Quantum bond vibrations in a C₁₄H₁₂ skeleton with one six-membered ring and one eight-membered ring

In a Su–Schrieffer–Heeger model without Coulomb terms, 14 π electrons in all, each of spin ½, move on 14 carbon atoms, bonded along 1–2–3–4–5–6–7–8–9–10–11–12–13–14–3, 5–12. The one-electron matrix h has −t on each of the 15 bonds, and each t is the coordinate of its own untruncated oscillator, with the potential (t − 1)²/κ and the quantum ω. In units of an unstrained bond's hopping, κ = 1 and ω = 0.05. Enclose the ground energy E, counted from the free oscillators' zero-point energy.

Bounds are rounded outwards (lower ones down, upper ones up), and both terms of a bond's energy are rounded so as to lower it. The tables' gaps come from the printed numbers.

At t = 1, det(x + h) = (x − 1)(x + 1)(x¹² − 14x¹⁰ + 72x⁸ − 168x⁶ + 172x⁴ − 56x² + 1). The occupied Hückel levels are −2.326, −1.859, −1.548, −1.475, −1.000, −0.736, −0.138, which give −18.164. A Lewis structure that doubles 1–2, 3–14, 4–5, 6–7, 8–9, 10–11, 12–13, at t = 2, gives E ≤ −7·3 = −21.

At any geometry the electrons' energy is at least −tr|X|, with X = h − μ, and tr|X| ≤ tr(A + XA⁻¹X)/2 for every matrix A > 0. That is quadratic in the t's, so H lies above a set of softened harmonic oscillators. For μ = 0 and a diagonal A, each atom adds −A/2. A bond gains −ct², with c the mean of 1/A on its two atoms, and its ground energy is −c/(1 − κc) + (ω/2)(√(1 − κc) − 1).
A = 2.5, as in McClelland's bound, gives E ≥ −14·1.25 − 15(0.6667 + 0.0057) = −27.586. Better, take A = 1.9 on the one atom with one bond, 2.4 on the ten atoms with two bonds and 2.8 on the three atoms with three bonds:
one bond of type 1–2: c = 215/456, 1 − κc = 241/456, energy −0.8922 − 0.0069
six bonds of type 2–2: c = 5/12, 1 − κc = 7/12, energy −0.7143 − 0.006
seven bonds of type 2–3: c = 65/168, 1 − κc = 103/168, energy −0.6311 − 0.0055
one bond of type 3–3: c = 5/14, 1 − κc = 9/14, energy −0.5556 − 0.005
So E ≥ −(1·1.9 + 10·2.4 + 3·2.8)/2 − 1·0.8991 − 6·0.7203 − 7·0.6366 − 1·0.5606 = −27.3877.

From above, relaxing the bonds to t = 1 + κp, with p the bond order, moves the levels to −3.66, −2.97, −2.48, −2.37, −1.71, −1.39, −0.67, at an elastic cost of 6.231. From the unrounded levels, that determinant gives E ≤ −24.252, and mixing in states with one phonon and one electron–hole pair gives E ≤ −24.280 (30 ms). The unrounded levels' HOMO–LUMO gap goes from 0.275 to 1.342. The tables give upper minus lower bound relative to the upper bound's gain over Hückel, here 6.116. The choice A = |X|, with μ at the Fermi level, makes the inequality exact at one geometry. At the relaxed one its diagonal is 1.84, 2.26, 2.45, 2.11, 2.43, 2.09, 2.14, 2.11, 2.12, 2.13, 2.09, 2.40, 2.17, 2.14. The first two rows are worked above, and each later bound is a separate certificate with a full matrix A.
A | E ≥ | gap
a number | −27.586 | 54%
by number of bonds | −27.3877 | 51%
|X| with every t ≈ 1.60 | no bound: the oscillators are unstable | undefined
|X| at the relaxed geometry | −24.397 | 1.9%
optimized (10 ms) | −24.396 | 1.9%

At the relaxed geometry the comparison potential touches the true one and is convex, so for classical nuclei that geometry is the global minimum (to 10⁻⁶ in energy). The optimized A leaves frequencies of 0.31, 0.41, 0.47, 0.55, 0.57, 0.59, 0.61, 0.63, 0.65, 0.71, 0.73, 0.75, 0.76, 0.78, 0.80 times ω. Against the determinant it loses 0.144, 0.65% of that in the potential's minimum and 99.35% in zero-point energy, while the phonon admixture gains 0.028. Uncertified:
bonds | Hückel p | relaxed t | mean t in the lower bound
1–2 | 0.90 | 1.95 | 1.94
2–3 | 0.42 | 1.32 | 1.32
3–4 | 0.56 | 1.60 | 1.60
3–14 | 0.63 | 1.65 | 1.64
4–5 | 0.67 | 1.68 | 1.67
5–6 | 0.37 | 1.29 | 1.30
5–12 | 0.54 | 1.58 | 1.57
6–7 | 0.82 | 1.90 | 1.88
7–8 | 0.45 | 1.32 | 1.34
8–9 | 0.79 | 1.89 | 1.87
9–10 | 0.45 | 1.33 | 1.34
10–11 | 0.81 | 1.90 | 1.88
11–12 | 0.38 | 1.30 | 1.32
12–13 | 0.64 | 1.66 | 1.65
13–14 | 0.64 | 1.65 | 1.65

one change | range of relaxed t | E ≥, relaxed A | E ≥, optimized A | E ≤ | gap
ω = 0.03 | as above | −24.339 | −24.339 | −24.269 | 1.1%
ω = 0.3 | as above | −25.116 | −25.083 | −24.406 | 11%
ω = 0.5 | as above | −25.692 | −25.600 | −24.492 | 18%
ω = 1 | as above | −27.131 | −26.789 | −24.667 | 33%
κ = 0.1 | 1.04 to 1.09 | −18.785 | −18.785 | −18.761 | 4.0%
κ = 0.2 | 1.07 to 1.18 | −19.405 | −19.404 | −19.363 | 3.4%
κ = 0.3 | 1.10 to 1.28 | −20.024 | −20.023 | −19.968 | 3.0%
κ = 1.2 | 1.33 to 2.14 | −25.661 | −25.661 | −25.534 | 1.7%
κ = 1.5 | 1.39 to 2.44 | −27.570 | −27.569 | −27.427 | 1.5%